Two electrons in a one-dimensional trap, between two solvable couplings

Two electrons in ℝ have H = ½(p₁² + p₂² + r₁² + r₂²) + V in oscillator units, with V = 7/r at distance r. In effective atomic units that is ω = 1/49. E is the lowest level with odd relative parity (a triplet) and an unexcited centre of mass.

Bounds are rounded outwards (lower ones down, upper ones up), and λ's fraction of the way between the solvable couplings is rounded down. Relative errors come from the printed numbers.

Write the state as f(r) times the free r exp(−r²/4). On f, H = 2 + K + V, and means ⟨…⟩ have the weight r² exp(−r²/2). Here Krᵏ = k rᵏ − k(k + 1) rᵏ⁻². With V = λ/r and ε = E − 2, f = Σcₖrᵏ needs k(k + 1)cₖ = λcₖ₋₁ + (k − 2 − ε)cₖ₋₂, with c₀ = 1.

To end at degree 3 the series needs ε = 3, and then c₁ = (1/2)λ, c₂ = −1/2 + (1/12)λ², c₃ = −(1/8)λ + (1/144)λ³ and c₄ = 1/40 − (1/96)λ² + (1/2880)λ⁴. The largest zero of c₄, λ² = 15 + √153, λ ≈ 5.23157, gives the nodeless ground state f ≈ 1 + 2.616r + 1.781r² + 0.3404r³.

To end at degree 4 the series needs ε = 4, and then c₁ = (1/2)λ, c₂ = −2/3 + (1/12)λ², c₃ = −(13/72)λ + (1/144)λ³, c₄ = 1/15 − (5/288)λ² + (1/2880)λ⁴ and c₅ = (89/10800)λ − (7/8640)λ³ + (1/86400)λ⁵. The largest zero of c₅, λ² = 35 + √513, λ ≈ 7.59273, gives likewise f ≈ 1 + 3.796r + 4.137r² + 1.669r³ + 0.2198r⁴.

ε(λ) is concave, being a minimum of linear functions, and λ = 7 lies at least 0.74896 of the way from 5.23157 to 7.59273, so ε ≥ 3 + 0.74896 ≥ 3.748. The two exact states, used as trial states, give the tangents 3 + 1.76843 × 0.45039 ≤ 3.7965 and 4 − 0.59273 × 0.40043 ≤ 3.7627, whose slopes are their means of 1/r. The chord can be rescaled. Give the first problem 0.26 of the relative kinetic energy and 0.213 of the trap, and the second the rest. They use 5.23157(0.26³ × 0.213)^¼ + 7.59273(0.74³ × 0.787)^¼ ≈ 6.9999 of λ, so ε ≥ (9/2)√(0.26 × 0.213) + (11/2)√(0.74 × 0.787) − 3/2 ≥ 3.7562.

At λ = 7 itself, take ε = 3.732, the best from a scan, and stop at degree 4, working with exact coefficients and rounding only for display:
f ≈ 1 + 3.5r + 3.4613r² + 1.2223r³ + 0.12805r⁴
(K + V − 3.732)f ≈ 0.001613r³ + 0.03432r⁴.
Both are positive, so Barta gives ε ≥ 3.732.
With 4.172 and degree 3:
f ≈ 1 + 3.5r + 3.388r² + 1.0512r³
(K + V − 4.172)f ≈ −0.0005693r² − 1.232r³.
Their signs differ everywhere, so the mean energy is lower and ε ≤ 4.172.

⟨Krᵏ⟩ = 0 and ⟨r⟩ = μ = 2√(2/π) ≈ 1.595769 give ⟨r²⟩ = 3, ⟨r³⟩ = 4μ, ⟨r⁴⟩ = 15, ⟨r⁵⟩ = 24μ, ⟨r⁶⟩ = 105, ⟨r⁷⟩ = 192μ and ⟨r⁸⟩ = 945. So Barta's unrounded f has ⟨f²⟩ ≈ 1271.6, mean 3.732 + 0.0276581 and variance 0.0001371. The series ends at degree 5 with one change of sign at λ ≈ 5.693, where the second level is therefore at least 5, and it rises with λ, so Temple subtracts 0.0001371/(5 − 3.7596581).

Against the estimate ε ≈ 3.75958182 from 14 powers:
method | ε | relative error
chord | ≥ 3.748 | 0.31%
rescaled chord | ≥ 3.7562 | 0.090%
series of degree 4 | ≥ 3.732 | 0.73%
Temple | ≥ 3.759547 | 0.00093%
better tangent | ≤ 3.7627 | 0.083%
series of degree 3 | ≤ 4.172 | 11%
mean of Barta's f | ≤ 3.759659 | 0.0021%
Hence 5.759547 ≤ E ≤ 5.759659.